Keeping one direction of a positive remainder for a quadratic-plus-quartic potential in two dimensions

(a) A particle in two dimensions has H = −∇² + V with V = r⁴/4 + 2r² (ħ²/2m = 1). E₀ is its lowest energy with angular momentum ℓ = 2. Compare V with a solvable potential, then improve that bound by the Cauchy–Schwarz inequality.
(b) As in (a), with V = r⁴/2 + 2r².
(c) As in (a), with V = 4r⁴ + 2r².

Bounds are rounded outwards (lower ones down, upper ones up). Percentages come from the rounded numbers as printed.

(a) Writing ψ = r²e^(2iθ)f(r) makes f a radial function in 6 dimensions, with ∇²f = f″ + 5f′/r and weight r⁵.

With the harmonic potential V₀ = 225r²/64, H₀ has levels eₙ = (15/8)(4n + 6). It has φ = e^(−15r²/16) at energy e₀ = 45/4 and a gap Δ = 15/2 above it. The remainder P = V − V₀ + 23/10 is nonnegative,
  V − V₀ + 23/10 = r⁴/4 − 97r²/64 + 23/10 = (1/4)(r² − 97/32)² + 59/20480 ≥ 0
and dropping it gives E₀ ≥ 45/4 − 23/10 = 179/20.

Keep instead P ≥ |Pφ⟩⟨Pφ|/⟨P⟩ and H₀ ≥ e₀ + Δ(1 − |φ⟩⟨φ|). Their sum exceeds e₀ by at least the lower eigenvalue δ of a 2 × 2 matrix on the span of φ and Pφ, with trace Δ + ⟨P²⟩/⟨P⟩ and determinant Δ⟨P⟩. Averaging over the normalized φ², ⟨rⁿ⁺²⟩/⟨rⁿ⟩ = 4(n + 6)/15, so ⟨r²⟩ = 8/5, ⟨r⁴⟩ = 256/75, ⟨r⁶⟩ = 2048/225 and ⟨r⁸⟩ = 32768/1125. Then
  ⟨P⟩ = ⟨r⁴/4 − 97r²/64 + 23/10⟩ = 64/75 − 97/40 + 23/10 = 437/600
  ⟨P²⟩ = ⟨r⁸/16 − 97r⁶/128 + 70597r⁴/20480 − 2231r²/320 + 529/100⟩ = 2048/1125 − 1552/225 + 70597/6000 − 2231/200 + 529/100 = 4943/6000
  trace = 15/2 + (4943/6000)/(437/600) = 18859/2185 and determinant = 437/80
so E₀ ≥ 179/20 + δ = 179/20 + 18859/4370 − √((18859/4370)² − 437/80) > 9.6376. From above, φ itself gives E₀ ≤ 179/20 + 437/600 = 5807/600 < 9.6784.

Take f = (1 + r²/5)φ with φ = e^(−r²), so that f′/φ = −2r³/5 − 8r/5. Averaging over the normalized φ², ⟨rⁿ⁺²⟩/⟨rⁿ⟩ = (n + 6)/4, so ⟨r²⟩ = 3/2, ⟨r⁴⟩ = 3, ⟨r⁶⟩ = 15/2 and ⟨r⁸⟩ = 45/2. Then
  norm = ⟨r⁴/25 + 2r²/5 + 1⟩ = 3/25 + 3/5 + 1 = 43/25
  kinetic = ⟨4r⁶/25 + 32r⁴/25 + 64r²/25⟩ = 6/5 + 96/25 + 96/25 = 222/25
  potential = ⟨r⁸/100 + 9r⁶/50 + 21r⁴/20 + 2r²⟩ = 9/40 + 27/20 + 63/20 + 3 = 309/40
and E₀ ≤ (222/25 + 309/40)/(43/25) = 3321/344 < 9.6541.

So 9.6376 ≤ E₀ ≤ 9.6541, a gap of 0.17% of the height above the bottom of the well. Numerically (uncertified) E₀ ≈ 9.64787. On the same scale the lower bounds 8.9500 and 9.6376 miss it by 7.2% and 0.11%, and the upper bounds 9.6784 and 9.6541 by 0.32% and 0.065%. The projection recovers 99% of what dropping P lost.

(b) With the harmonic potential V₀ = 4r², H₀ has levels eₙ = 2(4n + 6). It has φ = e^(−r²) at energy e₀ = 12 and a gap Δ = 8 above it. The remainder P = V − V₀ + 2 is nonnegative,
  V − V₀ + 2 = r⁴/2 − 2r² + 2 = (1/2)(r² − 2)² ≥ 0
and dropping it gives E₀ ≥ 12 − 2 = 10.

Averaging over the normalized φ², ⟨rⁿ⁺²⟩/⟨rⁿ⟩ = (n + 6)/4, so ⟨r²⟩ = 3/2, ⟨r⁴⟩ = 3, ⟨r⁶⟩ = 15/2 and ⟨r⁸⟩ = 45/2. Then
  ⟨P⟩ = ⟨r⁴/2 − 2r² + 2⟩ = 3/2 − 3 + 2 = 1/2
  ⟨P²⟩ = ⟨r⁸/4 − 2r⁶ + 6r⁴ − 8r² + 4⟩ = 45/8 − 15 + 18 − 12 + 4 = 5/8
  trace = 8 + (5/8)/(1/2) = 37/4 and determinant = 4
so E₀ ≥ 10 + δ = 10 + 37/8 − √((37/8)² − 4) = 117/8 − √1113/8 > 10.4547. From above, φ itself gives E₀ ≤ 10 + 1/2 = 21/2 = 10.5.

Take f = (1 + r²/2)φ with φ = e^(−5r²/4), so that f′/φ = −5r³/4 − 3r/2. Averaging over the normalized φ², ⟨rⁿ⁺²⟩/⟨rⁿ⟩ = (n + 6)/5, so ⟨r²⟩ = 6/5, ⟨r⁴⟩ = 48/25, ⟨r⁶⟩ = 96/25 and ⟨r⁸⟩ = 1152/125. Then
  norm = ⟨r⁴/4 + r² + 1⟩ = 12/25 + 6/5 + 1 = 67/25
  kinetic = ⟨25r⁶/16 + 15r⁴/4 + 9r²/4⟩ = 6 + 36/5 + 27/10 = 159/10
  potential = ⟨r⁸/8 + r⁶ + 5r⁴/2 + 2r²⟩ = 144/125 + 96/25 + 24/5 + 12/5 = 1524/125
and E₀ ≤ (159/10 + 1524/125)/(67/25) = 7023/670 < 10.4821.

So 10.4547 ≤ E₀ ≤ 10.4821, a gap of 0.26% of the height above the bottom of the well. Numerically (uncertified) E₀ ≈ 10.48006. On the same scale the lower bounds 10.0000 and 10.4547 miss it by 4.6% and 0.24%, and the upper bounds 10.5000 and 10.4821 by 0.19% and 0.019%. The projection recovers 95% of what dropping P lost.

(c) With the harmonic potential V₀ = 100r²/9, H₀ has levels eₙ = (10/3)(4n + 6). It has φ = e^(−5r²/3) at energy e₀ = 20 and a gap Δ = 40/3 above it. The remainder P = V − V₀ + 26/5 is nonnegative,
  V − V₀ + 26/5 = 4r⁴ − 82r²/9 + 26/5 = 4(r² − 41/36)² + 19/1620 ≥ 0
and dropping it gives E₀ ≥ 20 − 26/5 = 74/5.

Averaging over the normalized φ², ⟨rⁿ⁺²⟩/⟨rⁿ⟩ = 3(n + 6)/20, so ⟨r²⟩ = 9/10, ⟨r⁴⟩ = 27/25, ⟨r⁶⟩ = 81/50 and ⟨r⁸⟩ = 729/250. Then
  ⟨P⟩ = ⟨4r⁴ − 82r²/9 + 26/5⟩ = 108/25 − 41/5 + 26/5 = 33/25
  ⟨P²⟩ = ⟨16r⁸ − 656r⁶/9 + 50468r⁴/405 − 4264r²/45 + 676/25⟩ = 5832/125 − 2952/25 + 50468/375 − 2132/25 + 676/25 = 1844/375
  trace = 40/3 + (1844/375)/(33/25) = 8444/495 and determinant = 88/5
so E₀ ≥ 74/5 + δ = 74/5 + 4222/495 − √((4222/495)² − 88/5) > 15.903. From above, φ itself gives E₀ ≤ 74/5 + 33/25 = 403/25 = 16.12.

Take f = (1 + 3r²/2)φ with φ = e^(−9r²/4), so that f′/φ = −27r³/4 − 3r/2. Averaging over the normalized φ², ⟨rⁿ⁺²⟩/⟨rⁿ⟩ = (n + 6)/9, so ⟨r²⟩ = 2/3, ⟨r⁴⟩ = 16/27, ⟨r⁶⟩ = 160/243 and ⟨r⁸⟩ = 640/729. Then
  norm = ⟨9r⁴/4 + 3r² + 1⟩ = 4/3 + 2 + 1 = 13/3
  kinetic = ⟨729r⁶/16 + 81r⁴/4 + 9r²/4⟩ = 30 + 12 + 3/2 = 87/2
  potential = ⟨9r⁸ + 33r⁶/2 + 10r⁴ + 2r²⟩ = 640/81 + 880/81 + 160/27 + 4/3 = 2108/81
and E₀ ≤ (87/2 + 2108/81)/(13/3) = 11263/702 < 16.045.

So 15.903 ≤ E₀ ≤ 16.045, a gap of 0.89% of the height above the bottom of the well. Numerically (uncertified) E₀ ≈ 16.0310. On the same scale the lower bounds 14.800 and 15.903 miss it by 7.7% and 0.80%, and the upper bounds 16.120 and 16.045 by 0.56% and 0.087%. The projection recovers 90% of what dropping P lost.